Making a bootstrap see the offset charge of two capacitively coupled Josephson junctions

Superconducting islands 1 and 2 and the ground, 0, are joined by the junctions 1–0 and 1–2 (area 2). A junction of the default area, 1, has capacitance C and Josephson energy 1, in units of e²/2C. A further capacitance C joins each of 1–0 and 2–0. H = 4(n − g)ᵀc⁻¹(n − g) + V, where c is the capacitance matrix in units of C, nⱼ = −i ∂/∂φⱼ counts Cooper pairs, with no cut-off, the offset charges are g = (0.25, 0.5), and
  V = −cos φ₁ − 2 cos(φ₁ − φ₂).
Bound the ground energy E₀.

Bounds, including those on the charging energy, ε and the shift, are rounded outwards (lower ones down, upper ones up). Gaps and percentages come from the printed numbers.

Here c = [4, −2; −2, 3], so the charging energy at g = 0 is 1.5n₁² + 2n₁n₂ + 2n₂². With the offsets it is 1.5n₁² + 2n₁n₂ + 2n₂² − 1.75n₁ − 2.5n₂ + 0.84375. With uⱼ = exp(iφⱼ), n − g has the same commutators as n, so squares alone can't prove more than the ground energy at g = 0. But charges are integers, which makes each of these products P nonnegative:
  n₁(n₁ − 1), n₂(n₂ − 1), (n₁ + n₂)(n₁ + n₂ − 1), (n₁ − n₂)(n₁ − n₂ + 1)

Subtracting
  0.2(n₁ + n₂)(n₁ + n₂ − 1)
leaves the charging energy 1.3n₁² + 1.6n₁n₂ + 1.8n₂² − 1.55n₁ − 2.3n₂ + 0.84375, which is at least 0.0352 for all real n. Its offset can only raise the energy, so E₀ ≥ 0.0352 + min ε, where ε is the local energy of any exp F under 1.3n₁² + 1.6n₁n₂ + 1.8n₂² + V. Take
  F = 0.4 cos φ₁ + 0.6 cos(φ₁ − φ₂)
  ∂₁F = −0.4 sin φ₁ − 0.6 sin(φ₁ − φ₂)
  ∂₂F = 0.6 sin(φ₁ − φ₂)
  ε = −0.374 − 0.48 cos φ₁ − 0.12 cos φ₂ + 0.104 cos 2φ₁ − 1.1 cos(φ₁ − φ₂) + 0.12 cos(2φ₁ − φ₂) + 0.27 cos(2φ₁ − 2φ₂)
A sum of squares proves ε ≥ −1.63, so E₀ ≥ −1.5948. With more harmonics,
  F = 0.56 cos φ₁ + 0.08 cos φ₂ − 0.03 cos 2φ₁ + 0.83 cos(φ₁ − φ₂) − 0.02 cos(2φ₁ − φ₂) − 0.04 cos(2φ₁ − 2φ₂)
  ε = −0.734175 − 0.26152 cos φ₁ − 0.09376 cos φ₂ + 0.04816 cos 2φ₁ + 0.06074 cos(φ₁ + φ₂) − 0.67108 cos(φ₁ − φ₂) + 0.00336 cos 2φ₂ − 0.04368 cos 3φ₁ − 0.00384 cos(2φ₁ + φ₂) + 0.16664 cos(2φ₁ − φ₂) + 0.0888 cos(φ₁ − 2φ₂) + 0.00234 cos 4φ₁ − 0.04506 cos(3φ₁ − φ₂) + 0.276355 cos(2φ₁ − 2φ₂) + 0.00216 cos(4φ₁ − φ₂) − 0.0556 cos(3φ₁ − 2φ₂) − 0.0064 cos(2φ₁ − 3φ₂) + 0.00316 cos(4φ₁ − 2φ₂) − 0.0996 cos(3φ₁ − 3φ₂) + 0.0032 cos(4φ₁ − 3φ₂) + 0.0048 cos(4φ₁ − 4φ₂)
Now ε ≥ −1.36, so E₀ ≥ −1.3248. On the charge states (−1, 1), (−1, 2), (0, 0), (0, 1), (1, 0),
  H = [1.59375, 0, −1, −0.5, 0; 0, 3.09375, 0, −1, 0; −1, 0, 0.84375, 0, −0.5; −0.5, −1, 0, 0.34375, −1; 0, 0, −0.5, −1, 0.59375],
and the vector (0.38, 0.25, 0.45, 1, 0.81) gives E₀ ≤ −0.90.

Level L imposes ⟨O†O⟩ ≥ 0 on products of up to L of V's exponentials, or up to L − 1 and one charge, and ⟨O†PO⟩ ≥ 0 on products of up to L − 1. The duals are checked exactly. The gap is the distance to the best upper bound, relative to the shift E₀(g) − E₀(0) ≈ 0.0537.

L | free moments | lower bound without P | with P | gap | seconds
1 | 15 | −1.445 | −1.439 | 5.6 | 0.03
2 | 67 | −1.217 | −1.162 | 0.48 | 0.1
3 | 167 | −1.19392 | −1.13850 | 0.047 | 2
4 | 315 | −1.19037 | −1.13640 | 0.0082 | 20

A trial state with all |nⱼ| ≤ 15 gives E₀ ≤ −1.13596. At g = 0, the last bound without P and a similar trial state put E₀(0) in [−1.19037, −1.18965], so the shift lies in [0.05325, 0.05441]. At level 2 the heaviest term with P is about 0.58 O†PO, with P = n₂(n₂ − 1) and O ≈ 1 − 0.2u₁u₂⁻¹ − 0.2u₁⁻¹u₂, rounded to tenths and without any smaller terms.

kept at level 3 (selected cases) | lower bound | part of the full gain
no P | −1.19392 | 0%
only ⟨P⟩ ≥ 0 | −1.19251 | 2.5%
⟨O†PO⟩ with up to one exponential | −1.15207 | 75.5%
only single islands' P | −1.17120 | 41.0%
only P = n₁(n₁ − 1) | −1.18840 | 10.0%
only P = n₂(n₂ − 1) | −1.17124 | 40.9%
only P = (n₁ + n₂)(n₁ + n₂ − 1) | −1.16015 | 60.9%
everything | −1.13850 | 100%

The last optimum without P has ⟨n⟩ = g, and its least ⟨P⟩ is ⟨(n₁ + n₂)(n₁ + n₂ − 1)⟩ = −0.029, which no integer charge allows.

As the first offset varies:

g₁ | E₀, from level 3 and a trial state
0 | [−1.1013, −1.0981]
0.1 | [−1.1086, −1.1059]
0.2 | [−1.1276, −1.1249]
0.3 | [−1.1491, −1.1463]
0.4 | [−1.1649, −1.1623]